Lower bounds from smaller clusters, for a trion on a neutral donor with hole mass 1 and electron masses 3, 2 and 1 in a plane

Five point charges move in a continuous plane, with H = Σ pᵢ²/2mᵢ + Σᵢ<ⱼ qᵢqⱼ/rᵢⱼ and ħ = 1. Particles 1 to 5 have charges +1, −1, −1, +1, −1 and masses ∞, 3, 2, 1, 1. E is the bottom of the spectrum. Labels such as 12 name groups of particles. Bound E by splitting H.

Bounds are rounded outwards (lower ones down, upper ones up). Gaps, and percentages of them, come from the printed numbers.

If H is split into pieces, E is at least the sum of their ground energies. An attraction −g/r with kinetic energy νk²/2, where the momentum k is conjugate to the separation, has the ground energy −2g²/ν. An isolated pair has ν = 1/mᵢ + 1/mⱼ:
attracting pairs | g | ν | energy alone
12 | 1 | 1/3 | −6
13 | 1 | 0.5 | −4
15 | 1 | 1 | −2
24 | 1 | 4/3 | −1.5
34 | 1 | 1.5 | −4/3
45 | 1 | 2 | −1

Drop the repulsions (14, 23, 25, 35) and divide each particle's kinetic energy equally among its attractions. Rounded down, the pairs get ν₁₂ = 1/6; ν₁₃ = 0.25; ν₁₅ = ν₂₄ = 0.5; ν₃₄ = 7/12; ν₄₅ = 5/6, so E ≥ −2[1/(1/6) + 1/0.25 + 2 × 1/0.5 + 1/(7/12) + 1/(5/6)] ≥ −33.829. Better, particle 2 gives all to 12; 3 gives all to 13; 4 gives 0.5 to 24 and 0.5 to 34; 5 gives 0.5 to 15 and 0.5 to 45. Then ν₁₂ = 1/3; ν₁₃ = ν₁₅ = ν₂₄ = ν₃₄ = ν₄₅ = 0.5, and E ≥ −2[1/(1/3) + 5 × 1/0.5] = −26.000.

Any combination Σcₙpₙ with cⱼ − cᵢ = 1 (and c₁ = 0) is conjugate to the separation of i and j. A semidefinite program picks
k₁₂ = p₂ + 0.03p₃ + 0.215p₄ + 0.049p₅, ν₁₂ = 0.311
k₁₃ = 0.016p₂ + p₃ + 0.202p₄ + 0.048p₅, ν₁₃ = 0.43
k₁₅ = 0.01p₂ + 0.018p₃ + 0.123p₄ + p₅, ν₁₅ = 0.698
k₂₄ = −0.174p₂ + 0.079p₃ + 0.826p₄ + 0.126p₅, ν₂₄ = 0.662
k₃₄ = 0.036p₂ − 0.3p₃ + 0.7p₄ + 0.103p₅, ν₃₄ = 0.702
k₄₅ = −0.021p₂ − 0.038p₃ − 0.43p₄ + 0.57p₅, ν₄₅ = 0.866
To three decimals, Σνk² is 0.333p₂² + 0.499p₃² + 0.998p₄² + 0.999p₅² + 0.001p₂·p₃ − 0.001p₂·p₄ + 0.001p₂·p₅ + 0.001p₃·p₄ + 0.001p₄·p₅, and twice the kinetic energy is 0.333p₂² + 0.5p₃² + p₄² + p₅². Unrounded, the latter minus the former is positive semidefinite. So E ≥ −2[1/0.311 + 1/0.43 + 1/0.698 + 1/0.662 + 1/0.702 + 1/0.866] ≥ −22.127.

A triple can also keep part of a repulsion. Each takes a positive part of the kinetic form, which fixes its three ν (rounded here, with their shares of the isolated values; the rest of each is spent in triples that lack that pair). Its energy is at least inf (hφ)/φ for its Hamiltonian h and any φ > 0 (Barta). Here log φ is a polynomial of 255 terms in compactified distances, and Bernstein expansions verify the infimum. With optimized shares:
123: potential −0.48/r₁₂ − 0.66/r₁₃ + 0.72/r₂₃, with ν₁₂ = 0.1527 (46%), ν₁₃ = 0.2887 (58%), ν₂₃ = 0.3959 (48%). Its pair 12 alone would have −3.018, and the triple is above −3.0625.
125: potential −0.26/r₁₂ − 0.7/r₁₅ + 0.59/r₂₅, with ν₁₂ = 0.08356 (25%), ν₁₅ = 0.57473 (57%), ν₂₅ = 0.58197 (44%). Its pair 15 alone would have −1.705, and the triple is above −1.7259.
135: potential −0.14/r₁₃ − 0.24/r₁₅ + 0.23/r₃₅, with ν₁₃ = 0.07003 (14%), ν₁₅ = 0.19929 (20%), ν₃₅ = 0.22937 (15%). Its pair 15 alone would have −0.5781, and the triple is above −0.5856.
124: potential −0.26/r₁₂ − 0.57/r₂₄ + 0.58/r₁₄, with ν₁₂ = 0.09440 (28%), ν₂₄ = 0.43811 (33%), ν₁₄ = 0.14380 (14%). Its pair 24 alone would have −1.483, and the triple is above −1.5144.
134: potential −0.2/r₁₃ − 0.32/r₃₄ + 0.35/r₁₄, with ν₁₃ = 0.1216 (24%), ν₃₄ = 0.2905 (19%), ν₁₄ = 0.0491 (4.9%). Its pair 34 alone would have −0.7050, and the triple is above −0.7142.
234: potential −0.18/r₂₄ − 0.2/r₃₄ + 0.28/r₂₃, with ν₂₄ = 0.1803 (14%), ν₃₄ = 0.2150 (14%), ν₂₃ = 0.0027 (0.32%). Its pair 34 alone would have −0.3721, and the triple is above −0.3755.
245: potential −0.25/r₂₄ − 0.34/r₄₅ + 0.41/r₂₅, with ν₂₄ = 0.2381 (18%), ν₄₅ = 0.4179 (21%), ν₂₅ = 0.0395 (3.0%). Its pair 45 alone would have −0.5532, and the triple is above −0.5588.
345: potential −0.48/r₃₄ − 0.59/r₄₅ + 0.77/r₃₅, with ν₃₄ = 0.4699 (31%), ν₄₅ = 0.7081 (35%), ν₃₅ = 0.0558 (3.7%). Its pair 45 alone would have −0.9832, and the triple is above −0.9940.
145: potential −0.06/r₁₅ − 0.07/r₄₅ + 0.07/r₁₄, with ν₁₅ = 0.07581 (7.6%), ν₄₅ = 0.10295 (5.1%), ν₁₄ = 0.00427 (0.43%). Its pair 45 alone would have −0.09519, and the triple is above −0.1205.
So E ≥ −3.0625 − 1.7259 − 0.5856 − 1.5144 − 0.7142 − 0.3755 − 0.5588 − 0.9940 − 0.1205 ≥ −9.652.

From above, 300 correlated Gaussians give E ≤ −7.520, in ball arithmetic. Relative to that energy:
pieces | E ≥ | gap | seconds
pairs, equal shares | −33.829 | 350% | –
pairs, tuned shares | −26.000 | 246% | –
pairs, mixed momenta | −22.127 | 194% | 0.05
triples | −9.652 | 28% | 280
Thus −9.652 ≤ E ≤ −7.520, from the row for triples. Triples close 85% of the gap that pairs leave.

The rest is uncertified. The triples' own trial energies add up to −9.518, so up to about 6.3% of their gap comes from bounding them, and the rest from the splitting. With the repulsions dropped, the best triples would give about −21.2. In the Gaussian state the repulsion is 1.69 (14), 2.19 (23), 0.776 (25) and 0.678 (35), or 37% of the pairs' gap of 14.607. Each triple's mean in that state exceeds its bound. The last column is the loss, relative to |E|, of the best splitting without that triple and its copies.
triple | mean | excess, over all copies | loss without it
123 | −2.8704 | 0.1921 | 29%
125 | −1.5853 | 0.1406 | 12%
135 | −0.3201 | 0.2655 | 2.4%
124 | −1.3059 | 0.2085 | 13%
134 | −0.4401 | 0.2741 | 5.1%
234 | −0.0014 | 0.3741 | 4.7%
245 | −0.2580 | 0.3008 | 5.0%
345 | −0.7564 | 0.2376 | 10%
145 | 0.0173 | 0.1378 | under 0.5%

The relaxations' optimal ⟨1/r⟩, beside the Gaussian state's:
pairs | coupling | pairs' optimum | triples' optimum | Gaussians
12 | −1 | 12.9 | 7.6 | 11.2
13 | −1 | 9.30 | 4.8 | 3.11
14 | +1 | dropped | 1.1 | 1.69
15 | −1 | 5.73 | 2.8 | 0.827
23 | +1 | dropped | 1.1 | 2.19
24 | −1 | 6.04 | 2.9 | 1.81
25 | +1 | dropped | 0.84 | 0.776
34 | −1 | 5.70 | 2.6 | 2.42
35 | +1 | dropped | 0.75 | 0.678
45 | −1 | 4.62 | 2.2 | 1.03